Four particles on a line with contact forces, of masses 3, 1, 1 and 9

In the 1D continuum (ħ = 1), four particles with masses 3, 1, 1 and 9 have
H = p₁²/6 + p₂²/2 + p₃²/2 + p₄²/18 − 3δ(x₁₂) − δ(x₁₃) − δ(x₁₄) − δ(x₂₃) − 2δ(x₂₄).
E is the bottom of the spectrum at zero total momentum, with no exchange symmetry imposed. Here xᵢⱼ = xᵢ − xⱼ.

Final and intermediate bounds are rounded outwards (lower ones down, upper ones up). Percentage gaps come from the printed bounds.

1. Pairs. If the momentum k is conjugate to a separation x, the lowest level of ak² − gδ(x) is −g²/(4a). A sum of such terms is at least the sum of their minima, and repulsions can be dropped. If each particle splits its kinetic energy equally among its attractive pairs, they get a = 2/9, 11/36, 1/12, 5/12, 7/36, and E ≥ −(9/(2/9) + 1/(11/36) + 1/(1/12) + 1/(5/12) + 4/(7/36))/4 ≥ −19.69.

2. Local energy. The kinks of ψ = exp(−0.05(45|x₁₂| + 15|x₁₃| + 45|x₁₄| + 10|x₂₃| + 36|x₂₄|)) cancel every δ. With the particles in a given order, ψ decays along each gap at a rate that sums the coefficients across it. Let Q = Σ (change of rate at a particle)²/(its mass). With rates in units of 0.05, Hψ/ψ = −(1/800)Q. Up to symmetry the orders are
1234: rates 105, 106, 81; Q = 105²/3 + 1² + 25² + 81²/9 = 5030
1243: rates 105, 106, 25; Q = 105²/3 + 1² + 81²/9 + 25² = 5030
1324: rates 105, 100, 81; Q = 105²/3 + 5² + 19² + 81²/9 = 4790
1342: rates 105, 100, 91; Q = 105²/3 + 5² + 9²/9 + 91² = 11990
1423: rates 105, 96, 25; Q = 105²/3 + 9²/9 + 71² + 25² = 9350
1432: rates 105, 96, 91; Q = 105²/3 + 9²/9 + 5² + 91² = 11990
2134: rates 91, 106, 81; Q = 91² + 15²/3 + 25² + 81²/9 = 9710
2143: rates 91, 106, 25; Q = 91² + 15²/3 + 81²/9 + 25² = 9710
2314: rates 91, 96, 81; Q = 91² + 5² + 15²/3 + 81²/9 = 9110
2413: rates 91, 100, 25; Q = 91² + 9²/9 + 75²/3 + 25² = 10790
3124: rates 25, 100, 81; Q = 25² + 75²/3 + 19² + 81²/9 = 3590
3214: rates 25, 96, 81; Q = 25² + 71² + 15²/3 + 81²/9 = 6470
By Barta's inequality a worst order, 1342, gives E ≥ −(1/800)·11990 ≥ −14.99.

3. The same ψ as a trial state. An order's weight is its relative multiplicity (1 unless marked) over the product of its rates:
Σ weights = 1/901530 + 1/278250 + 1/850500 + 1/955500 + 1/252000 + 1/917280 + 1/781326 + 1/241150 + 1/707616 + 1/227500 + 1/202500 + 1/194400 ≤ 0.000033302,
Σ weights·Q = 5030/901530 + 5030/278250 + 4790/850500 + 11990/955500 + 9350/252000 + 11990/917280 + 9710/781326 + 9710/241150 + 9110/707616 + 10790/227500 + 3590/202500 + 6470/194400 ≥ 0.25601,
so E ≤ −(1/800)·0.25601/0.000033302 ≤ −9.60.

Result: −14.99 ≤ E ≤ −9.60. Relative to the trial state's total binding, 9.60, the gaps are 105% (equal shares) and 56.1% (local energy). Orders equivalent to 1342 hold 3.1% of ψ², and those equivalent to 3214, with the largest weight, hold 15.4%.

The same argument bounds each pair of fragments. Their largest Q add up to one of these values, each shown for one split:
234 and 1: 46² + 10² + 36²/9 = 2360
134 and 2: 60²/3 + 15² + 45²/9 = 1650
124 and 3: 90²/3 + 9²/9 + 81² = 9270
123 and 4: 60²/3 + 5² + 55² = 4250
34 and 12: 45²/3 + 45² = 2700
24 and 13: 36² + 36²/9 + 15²/3 + 15² = 1740
23 and 14: 10² + 10² + 45²/3 + 45²/9 = 1100
So the break-up threshold is at least −(1/800)·9270 ≥ −11.59, which is too low for −9.60 to prove binding.

Second case. Four particles with masses 3, 1, 1 and 9 have
H = p₁²/6 + p₂²/2 + p₃²/2 + p₄²/18 − 6δ(x₁₂) − 4δ(x₁₄) − δ(x₂₃) − δ(x₂₄) − 2δ(x₃₄).

1. Pairs. If each particle splits its kinetic energy equally among its attractive pairs, they get a = 1/4, 11/108, 5/12, 5/27, 29/108, and E ≥ −(36/(1/4) + 16/(11/108) + 1/(5/12) + 1/(5/27) + 4/(29/108))/4 ≥ −80.95.

2. Local energy. The kinks of ψ = exp(−0.1(45|x₁₂| + 90|x₁₄| + 5|x₂₃| + 9|x₂₄| + 18|x₃₄|)) cancel every δ. With rates in units of 0.1, Hψ/ψ = −0.005Q. Up to symmetry the orders are
1234: rates 135, 104, 117; Q = 135²/3 + 31² + 13² + 117²/9 = 8726
1243: rates 135, 104, 23; Q = 135²/3 + 31² + 81²/9 + 23² = 8294
1324: rates 135, 158, 117; Q = 135²/3 + 23² + 41² + 117²/9 = 9806
1342: rates 135, 158, 59; Q = 135²/3 + 23² + 99²/9 + 59² = 11174
1423: rates 135, 72, 23; Q = 135²/3 + 63²/9 + 49² + 23² = 9446
1432: rates 135, 72, 59; Q = 135²/3 + 63²/9 + 13² + 59² = 10166
2134: rates 59, 104, 117; Q = 59² + 45²/3 + 13² + 117²/9 = 5846
2143: rates 59, 104, 23; Q = 59² + 45²/3 + 81²/9 + 23² = 5414
2314: rates 59, 72, 117; Q = 59² + 13² + 45²/3 + 117²/9 = 5846
2413: rates 59, 158, 23; Q = 59² + 99²/9 + 135²/3 + 23² = 11174
3124: rates 23, 158, 117; Q = 23² + 135²/3 + 41² + 117²/9 = 9806
3214: rates 23, 72, 117; Q = 23² + 49² + 45²/3 + 117²/9 = 5126
By Barta's inequality a worst order, 1342, gives E ≥ −0.005·11174 = −55.87.

3. The same ψ as a trial state.
Σ weights = 1/1642680 + 1/322920 + 1/2495610 + 1/1258470 + 1/223560 + 1/573480 + 1/717912 + 1/141128 + 1/497016 + 1/214406 + 1/425178 + 1/193752 ≤ 0.000033786,
Σ weights·Q = 8726/1642680 + 8294/322920 + 9806/2495610 + 11174/1258470 + 9446/223560 + 10166/573480 + 5846/717912 + 5414/141128 + 5846/497016 + 11174/214406 + 9806/425178 + 5126/193752 ≥ 0.26368,
so E ≤ −0.005·0.26368/0.000033786 ≤ −39.02.

Result: −55.87 ≤ E ≤ −39.02. Relative to the trial state's total binding, 39.02, the gaps are 107% (equal shares) and 43.2% (local energy). Orders equivalent to 1342 hold 2.4% of ψ², and those equivalent to 2143, with the largest weight, hold 21.0%.

The same argument bounds each pair of fragments. Their largest Q add up to one of these values, each shown for one split:
234 and 1: 14² + 9²/9 + 23² = 734
134 and 2: 90²/3 + 18² + 108²/9 = 4320
124 and 3: 135²/3 + 81²/9 + 54² = 9720
123 and 4: 45²/3 + 5² + 50² = 3200
34 and 12: 18² + 18²/9 + 45²/3 + 45² = 3060
24 and 13: 9² + 9²/9 = 90
23 and 14: 5² + 5² + 90²/3 + 90²/9 = 3650
So the break-up threshold is at least −0.005·9720 = −48.6, which is too low for −39.02 to prove binding.

Third case. Four particles with masses 1, 3, 9 and 1 have
H = p₁²/2 + p₂²/6 + p₃²/18 + p₄²/2 − 4δ(x₁₃) − δ(x₁₄) − 6δ(x₂₄) − δ(x₃₄).

1. Pairs. If each particle splits its kinetic energy equally among its attractive pairs, they get a = 5/18, 5/12, 1/3, 7/36, and E ≥ −(16/(5/18) + 1/(5/12) + 36/(1/3) + 1/(7/36))/4 = −303/7 ≥ −43.29.

2. Local energy. The kinks of ψ = exp(−0.1(36|x₁₃| + 5|x₁₄| + 45|x₂₄| + 9|x₃₄|)) cancel every δ. With rates in units of 0.1, Hψ/ψ = −0.005Q. Up to symmetry the orders are
1234: rates 41, 86, 59; Q = 41² + 45²/3 + 27²/9 + 59² = 5918
1243: rates 41, 86, 45; Q = 41² + 45²/3 + 41² + 45²/9 = 4262
1324: rates 41, 14, 59; Q = 41² + 27²/9 + 45²/3 + 59² = 5918
1342: rates 41, 14, 45; Q = 41² + 27²/9 + 31² + 45²/3 = 3398
1423: rates 41, 90, 45; Q = 41² + 49² + 45²/3 + 45²/9 = 4982
1432: rates 41, 90, 45; Q = 41² + 49² + 45²/9 + 45²/3 = 4982
2134: rates 45, 86, 59; Q = 45²/3 + 41² + 27²/9 + 59² = 5918
2143: rates 45, 86, 45; Q = 45²/3 + 41² + 41² + 45²/9 = 4262
2314: rates 45, 90, 59; Q = 45²/3 + 45²/9 + 31² + 59² = 5342
2413: rates 45, 14, 45; Q = 45²/3 + 31² + 31² + 45²/9 = 2822
3124: rates 45, 14, 59; Q = 45²/9 + 31² + 45²/3 + 59² = 5342
3214: rates 45, 90, 59; Q = 45²/9 + 45²/3 + 31² + 59² = 5342
By Barta's inequality a worst order, 1234, gives E ≥ −0.005·5918 = −29.59.

3. The same ψ as a trial state.
Σ weights = 1/208034 + 1/158670 + 1/33866 + 1/25830 + 1/166050 + 1/166050 + 1/228330 + 1/174150 + 1/238950 + 1/28350 + 1/37170 + 1/238950 = 4/23247 ≤ 0.00017207,
Σ weights·Q = 5918/208034 + 4262/158670 + 5918/33866 + 3398/25830 + 4982/166050 + 4982/166050 + 5918/228330 + 4262/174150 + 5342/238950 + 2822/28350 + 5342/37170 + 5342/238950 ≥ 0.75997,
so E ≤ −0.005·0.75997/0.00017207 ≤ −22.08.

Result: −29.59 ≤ E ≤ −22.08. Relative to the trial state's total binding, 22.08, the gaps are 96.1% (equal shares) and 34.0% (local energy). Orders equivalent to 1234 hold 2.8% of ψ², and those equivalent to 1342, with the largest weight, hold 22.5%.

The same argument bounds each pair of fragments. Their largest Q add up to one of these values, each shown for one split:
234 and 1: 45²/3 + 9²/9 + 54² = 3600
134 and 2: 41² + 27²/9 + 14² = 1958
124 and 3: 5² + 45²/3 + 50² = 3200
123 and 4: 36² + 36²/9 = 1440
34 and 12: 9²/9 + 9² = 90
24 and 13: 45²/3 + 45² + 36² + 36²/9 = 4140
23 and 14: 5² + 5² = 50
So the break-up threshold is at least −0.005·4140 = −20.7, and the cluster is bound by at least 1.38.